Three-spin clusters in a Heisenberg magnet on a tree of six sites

Site i has spin sᵢ and spin vector Sᵢ (ħ = 1). Enclose the lowest eigenvalue E₀ of
  (a) H = 4S₁·S₂ + 3S₂·S₃ + 3S₂·S₄ + 3S₄·S₅ + 4S₄·S₆, with all spins 1/2
  (b) H = 2S₁·S₂ + S₂·S₃ + 3S₂·S₄ + 3S₄·S₅ + 3S₄·S₆, with all spins 1/2
  (c) H = S₁·S₂ + S₂·S₃ + 3S₂·S₄ + S₄·S₅ + S₄·S₆, with all spins 1/2

Bounds are rounded outwards (lower ones down, upper ones up). Percentages come from the rounded numbers as printed.

(a) Giving each term its own lowest eigenvalue, E₀ ≥ −51/4. On the doublets of three spins ½, the swaps 2Sᵢ·Sⱼ + ½ act as reflections in mirrors 60° apart. So a cluster with couplings u, v, w has the levels −(u + v + w)/4 ± R/2, with R² = u² + v² + w² − uv − uw − vw, and a quartet at (u + v + w)/4. Split H into these parts:
  3S₁·S₂ + 3S₂·S₃ has R² = 9 + 9 − 9 = 9, minimum −3
  S₁·S₂ + S₂·S₄ has R² = 1 + 1 − 1 = 1, minimum −1
  (1/2)S₂·S₄ + (1/2)S₄·S₅ has R² = 1/4 + 1/4 − 1/4 = 1/4, minimum −1/2
  (3/2)S₂·S₄ + (3/2)S₄·S₆ has R² = 9/4 + 9/4 − 9/4 = 9/4, minimum −3/2
  (5/2)S₄·S₅ + (5/2)S₄·S₆ has R² = 25/4 + 25/4 − 25/4 = 25/4, minimum −5/2
The shared terms add up: 3 + 1 = 4 for S₁·S₂; 1 + 1/2 + 3/2 = 3 for S₂·S₄; 1/2 + 5/2 = 3 for S₄·S₅; 3/2 + 5/2 = 4 for S₄·S₆. So E₀ ≥ −17/2 = −8.5.

For an upper bound, take 4a − 3b − c − d, where a = (1,2)(3,5)(4,6), b = (1,6)(2,3)(4,5), c = (1,5)(2,4)(3,6), d = (1,3)(2,4)(5,6) are products of singlets (↑↓ − ↓↑)/√2. Between two of them, Sᵢ·Sⱼ is −3/4 or 3/4 times the overlap if their bonds link i to j in an odd or even number of steps, and otherwise 0. So
  ⟨a|H|a⟩ = (3/4)(−4 − 4) = −6
  ⟨a|b⟩ = −1/4, ⟨a|H|b⟩ = (−3/16)(−4 − 3 − 3 − 3 − 4) = 51/16
  ⟨a|c⟩ = −1/4, ⟨a|H|c⟩ = (−3/16)(−4 − 3 − 3 − 3 − 4) = 51/16
  ⟨a|d⟩ = 1/4, ⟨a|H|d⟩ = (3/16)(−4 + 3 − 3 + 3 − 4) = −15/16
  ⟨b|H|b⟩ = (3/4)(−3 − 3) = −9/2
  ⟨b|c⟩ = 1/4, ⟨b|H|c⟩ = (3/16)(−4 − 3 − 3 − 3 − 4) = −51/16
  ⟨b|d⟩ = −1/4, ⟨b|H|d⟩ = (−3/16)(4 − 3 − 3 − 3 + 4) = 3/16
  ⟨c|H|c⟩ = (3/4)(−3) = −9/4
  ⟨c|d⟩ = 1/2, ⟨c|H|d⟩ = (3/8)(−3) = −9/8
  ⟨d|H|d⟩ = (3/4)(−3) = −9/4
and ⟨H⟩ = [16·(−6) − 24·(51/16) − 8·(51/16) − 8·(−15/16) + 9·(−9/2) + 6·(−51/16) + 6·(3/16) − 9/4 + 2·(−9/8) − 9/4]/[16 − 24·(−1/4) − 8·(−1/4) − 8·(1/4) + 9 + 6·(1/4) + 6·(−1/4) + 1 + 2·(1/2) + 1] = −1023/136 ≤ −7.5220.

Hence −8.5 ≤ E₀ ≤ −7.5220, a gap of 13% of the trial energy's depth below the spectrum's mean (at 0). Numerically (uncertified) E₀ ≈ −7.5340, so the lower bound has 99% of the slack.

(b) Term by term, E₀ ≥ −9. Split H into these parts:
  S₁·S₂ + S₂·S₃ has R² = 1, minimum −1
  S₁·S₂ + S₂·S₄ has R² = 1, minimum −1
  S₂·S₄ + S₄·S₅ has R² = 1, minimum −1
  S₂·S₄ + S₄·S₆ has R² = 1, minimum −1
  2S₄·S₅ + 2S₄·S₆ has R² = 4 + 4 − 4 = 4, minimum −2
Here 1 + 1 = 2 for S₁·S₂; 1 + 1 + 1 = 3 for S₂·S₄; 1 + 2 = 3 for S₄·S₅, S₄·S₆. So E₀ ≥ −6.

For an upper bound, take 5a − 4b − 3c, where a = (1,2)(3,5)(4,6), b = (1,6)(2,3)(4,5), c = (1,5)(2,4)(3,6). So
  ⟨a|H|a⟩ = (3/4)(−2 − 3) = −15/4
  ⟨a|b⟩ = −1/4, ⟨a|H|b⟩ = (−3/16)(−2 − 1 − 3 − 3 − 3) = 9/4
  ⟨a|c⟩ = −1/4, ⟨a|H|c⟩ = (−3/16)(−2 − 1 − 3 − 3 − 3) = 9/4
  ⟨b|H|b⟩ = (3/4)(−1 − 3) = −3
  ⟨b|c⟩ = 1/4, ⟨b|H|c⟩ = (3/16)(−2 − 1 − 3 − 3 − 3) = −9/4
  ⟨c|H|c⟩ = (3/4)(−3) = −9/4
and ⟨H⟩ = [25·(−15/4) − 40·(9/4) − 30·(9/4) + 16·(−3) + 24·(−9/4) + 9·(−9/4)]/[25 − 40·(−1/4) − 30·(−1/4) + 16 + 24·(1/4) + 9] = −249/49 ≤ −5.0816.

Hence −6 ≤ E₀ ≤ −5.0816, a gap of 18% of the trial energy's depth below the spectrum's mean (at 0). Numerically E₀ ≈ −5.1406, so the lower bound has 94% of the slack.

(c) Term by term, E₀ ≥ −21/4. Split H into these parts:
  (1/2)S₁·S₂ + (1/2)S₂·S₃ has R² = 1/4 + 1/4 − 1/4 = 1/4, minimum −1/2
  (1/2)S₁·S₂ + (1/2)S₂·S₄ has R² = 1/4, minimum −1/2
  (1/2)S₂·S₃ + (1/2)S₂·S₄ has R² = 1/4, minimum −1/2
  S₂·S₄ + S₄·S₅ has R² = 1, minimum −1
  S₂·S₄ + S₄·S₆ has R² = 1, minimum −1
Here 1/2 + 1/2 = 1 for S₁·S₂, S₂·S₃; 1/2 + 1/2 + 1 + 1 = 3 for S₂·S₄. So E₀ ≥ −7/2 = −3.5.

For an upper bound, take 3a − 2b + 2c, where a = (1,5)(2,4)(3,6), b = (1,2)(3,5)(4,6), c = (1,6)(2,3)(4,5). So
  ⟨a|H|a⟩ = (3/4)(−3) = −9/4
  ⟨a|b⟩ = −1/4, ⟨a|H|b⟩ = (−3/16)(−1 − 1 − 3 − 1 − 1) = 21/16
  ⟨a|c⟩ = 1/4, ⟨a|H|c⟩ = (3/16)(−1 − 1 − 3 − 1 − 1) = −21/16
  ⟨b|H|b⟩ = (3/4)(−1 − 1) = −3/2
  ⟨b|c⟩ = −1/4, ⟨b|H|c⟩ = (−3/16)(−1 − 1 − 3 − 1 − 1) = 21/16
  ⟨c|H|c⟩ = (3/4)(−1 − 1) = −3/2
and ⟨H⟩ = [9·(−9/4) − 12·(21/16) + 12·(−21/16) + 4·(−3/2) − 8·(21/16) + 4·(−3/2)]/[9 − 12·(−1/4) + 12·(1/4) + 4 − 8·(−1/4) + 4] = −2.97.

Hence −3.5 ≤ E₀ ≤ −2.97, a gap of 18% of the trial energy's depth below the spectrum's mean (at 0). Numerically E₀ ≈ −2.9821, so the lower bound has 98% of the slack.